Three lower bounds compared for a Hulthén potential with exponential terms

(a) A particle in three dimensions has H = −∇² + V with V = −4/(e^r − 1) + e^(−r) + 2e^(−2r) (ħ²/2m = 1). E₀ is its lowest energy. Bound E₀ by a solvable potential, by a factorization and by Temple's inequality.
(b) As in (a), with V = −4/(e^r − 1) + e^(−r) + 4e^(−2r).

Bounds are rounded outwards (lower ones down, upper ones up), and energy variances are rounded up. Gaps, percentages and ratios of misses come from the rounded numbers as printed.

(a) The ground state has no node, so work among s states. On u = rψ, with u(0) = 0, H acts as −u″ + Vu. Put z = 1 − e^(−r) ∈ (0, 1), so that z′ = 1 − z and V = −4/z + 7 − 5z + 2z².

The Hulthén potential V₀ = −4/z has levels eₙ = −(4 + (n + 1)²)²/(2n + 2)² while (n + 1)² < 4, and a continuum from −4. Since
  V − V₀ − 4 = 3 − 5z + 2z² = (1 − z)(3 − 2z) ≥ 0
min–max gives E₀ ≥ −25/4 + 4 = −9/4.

For real W(r), integrating ‖u′ + Wu‖² by parts gives H = A†A + U, with A = d/dr + W and U = V + W′ − W² (it is enough to treat u that vanish near r = 0). As A†A ≥ 0, E₀ ≥ inf U, and a number lies under U if the difference can be written with no negative term. With W = a/z + b, U = −(a² + a)/z² + (−2ab + a − 4)/z + 7 − b² − 5z + 2z², and inf U is largest near a = −0.910 and b = 2.14. For W = 13/6 − 11/(12z),
  W′ = 11/(12z²) − 11/(12z) and W² = 121/(144z²) − 143/(36z) + 169/36
  U = 11/(144z²) − 17/(18z) + 83/36 − 5z + 2z²
  z²(U + 25/16) = 11/144 − 17z/18 + 557z²/144 − 5z³ + 2z⁴ = (1 − z)[(z − 1/6)²(73/32 − 2z) + (5/96)(z − 1/2)²] ≥ 0
so E₀ ≥ −25/16 = −1.5625.

Let E₁ be the bottom of the rest of the spectrum in this sector. With the same comparison to V₀ = −4/z, min–max gives E₁ ≥ −4 + 4 = 0. If E₁ ≥ ρ, then (H − E₀)(H − ρ) ≥ 0, so a state of mean energy η < ρ and variance σ² gives Temple's bounds η − σ²/(ρ − η) ≤ E₀ ≤ η.

For u = (1 − 5z/12)φ with φ = z e^(−r), (H + 1)u = (−1/(6z) + 3/2 − 55z/12 + 49z²/12 − 5z³/6)φ. Averaging over the normalized φ², ⟨zⁿ⁺¹⟩/⟨zⁿ⟩ = (n + 3)/(n + 5), so ⟨1/z²⟩ = 6, ⟨1/z⟩ = 2, ⟨z⟩ = 3/5, ⟨z²⟩ = 2/5, ⟨z³⟩ = 2/7, ⟨z⁴⟩ = 3/14, ⟨z⁵⟩ = 1/6 and ⟨z⁶⟩ = 2/15. Then
  ‖u‖² = ⟨1 − 5z/6 + 25z²/144⟩ = 1 − 1/2 + 5/72 = 41/72
  (u, (H + 1)u) = ⟨−1/(6z) + 113/72 − 125z/24 + 863z²/144 − 365z³/144 + 25z⁴/72⟩ = −1/3 + 113/72 − 25/8 + 863/360 − 365/504 + 25/336 = −713/5040
  ‖(H + 1)u‖² = ⟨1/(36z²) − 1/(2z) + 34/9 − 136z/9 + 4829z²/144 − 2875z³/72 + 389z⁴/16 − 245z⁵/36 + 25z⁶/36⟩ = 1/6 − 1 + 34/9 − 136/15 + 4829/360 − 2875/252 + 1167/224 − 245/216 + 5/54 = 103/2016
so η = −1 + (−713/5040)/(41/72) = −3583/2870 and σ² = (103/2016)/(41/72) − (713/2870)² < 0.0281. Thus E₀ ≥ −3583/2870 − 0.0281/(3583/2870) > −1.2710.

So −1.2710 ≤ E₀ ≤ −1.2484, a gap of 1.8% of the binding energy. Numerically (uncertified) E₀ ≈ −1.24920. On the same scale the lower bounds −2.2500, −1.5625 and −1.2710 miss it by 80%, 25% and 1.7%, and the upper by 0.064%. Here Temple's inequality comes 0.3133/0.0218 ≈ 14 times closer than the factorization.

(b) Put z = 1 − e^(−r) ∈ (0, 1), so that z′ = 1 − z and V = −4/z + 9 − 9z + 4z².

The Hulthén potential V₀ = −4/z has levels eₙ = −(4 + (n + 1)²)²/(2n + 2)² while (n + 1)² < 4, and a continuum from −4. Since
  V − V₀ − 4 = 5 − 9z + 4z² = (1 − z)(5 − 4z) ≥ 0
min–max gives E₀ ≥ −25/4 + 4 = −9/4.

With W = a/z + b + kz, U = −(a² + a)/z² + (−2ab + a − 4)/z − 2ak − b² + k + 9 − (2bk + k + 9)z + (4 − k²)z², and inf U is largest near a = −0.970, b = 2.30 and k = −0.582. For W = −24/(25z) + 57/25 − 3z/5,
  W′ = 24/(25z²) − 24/(25z) − 3/5 + 3z/5 and W² = 576/(625z²) − 2736/(625z) + 3969/625 − 342z/125 + 9z²/25
  U = 24/(625z²) − 364/(625z) + 1281/625 − 708z/125 + 91z²/25
  z²(U + 23/25) = 24/625 − 364z/625 + 1856z²/625 − 708z³/125 + 91z⁴/25 = (91/25)(z² − 354z/455 + 1/10)² + (4/125)(z − 1/4)² + 71z²/11375 ≥ 0
so E₀ ≥ −23/25 = −0.92.

With the same comparison to V₀ = −4/z, min–max gives E₁ ≥ −4 + 4 = 0.

For u = (1 − z/3)φ with φ = z e^(−r), (H + 1)u = (−1/(3z) + 4 − 28z/3 + 7z² − 4z³/3)φ. Averaging over the normalized φ², ⟨zⁿ⁺¹⟩/⟨zⁿ⟩ = (n + 3)/(n + 5), so ⟨1/z²⟩ = 6, ⟨1/z⟩ = 2, ⟨z⟩ = 3/5, ⟨z²⟩ = 2/5, ⟨z³⟩ = 2/7, ⟨z⁴⟩ = 3/14, ⟨z⁵⟩ = 1/6 and ⟨z⁶⟩ = 2/15. Then
  ‖u‖² = ⟨1 − 2z/3 + z²/9⟩ = 1 − 2/5 + 2/45 = 29/45
  (u, (H + 1)u) = ⟨−1/(3z) + 37/9 − 32z/3 + 91z²/9 − 11z³/3 + 4z⁴/9⟩ = −2/3 + 37/9 − 32/5 + 182/45 − 22/21 + 2/21 = 43/315
  ‖(H + 1)u‖² = ⟨1/(9z²) − 8/(3z) + 200/9 − 238z/3 + 144z² − 424z³/3 + 665z⁴/9 − 56z⁵/3 + 16z⁶/9⟩ = 2/3 − 16/3 + 200/9 − 238/5 + 288/5 − 848/21 + 95/6 − 28/9 + 32/135 = 253/1890
so η = −1 + (43/315)/(29/45) = −160/203 and σ² = (253/1890)/(29/45) − (43/203)² < 0.163. Thus E₀ ≥ −160/203 − 0.163/(160/203) > −0.995.

So −0.920 ≤ E₀ ≤ −0.788, a gap of 16% of the binding energy. Numerically (uncertified) E₀ ≈ −0.8118. On the same scale the lower bounds −2.250, −0.920 and −0.995 miss it by 177%, 13% and 23%, and the upper by 2.9%. Here the factorization comes 0.1832/0.1082 ≈ 1.7 times closer than Temple's inequality.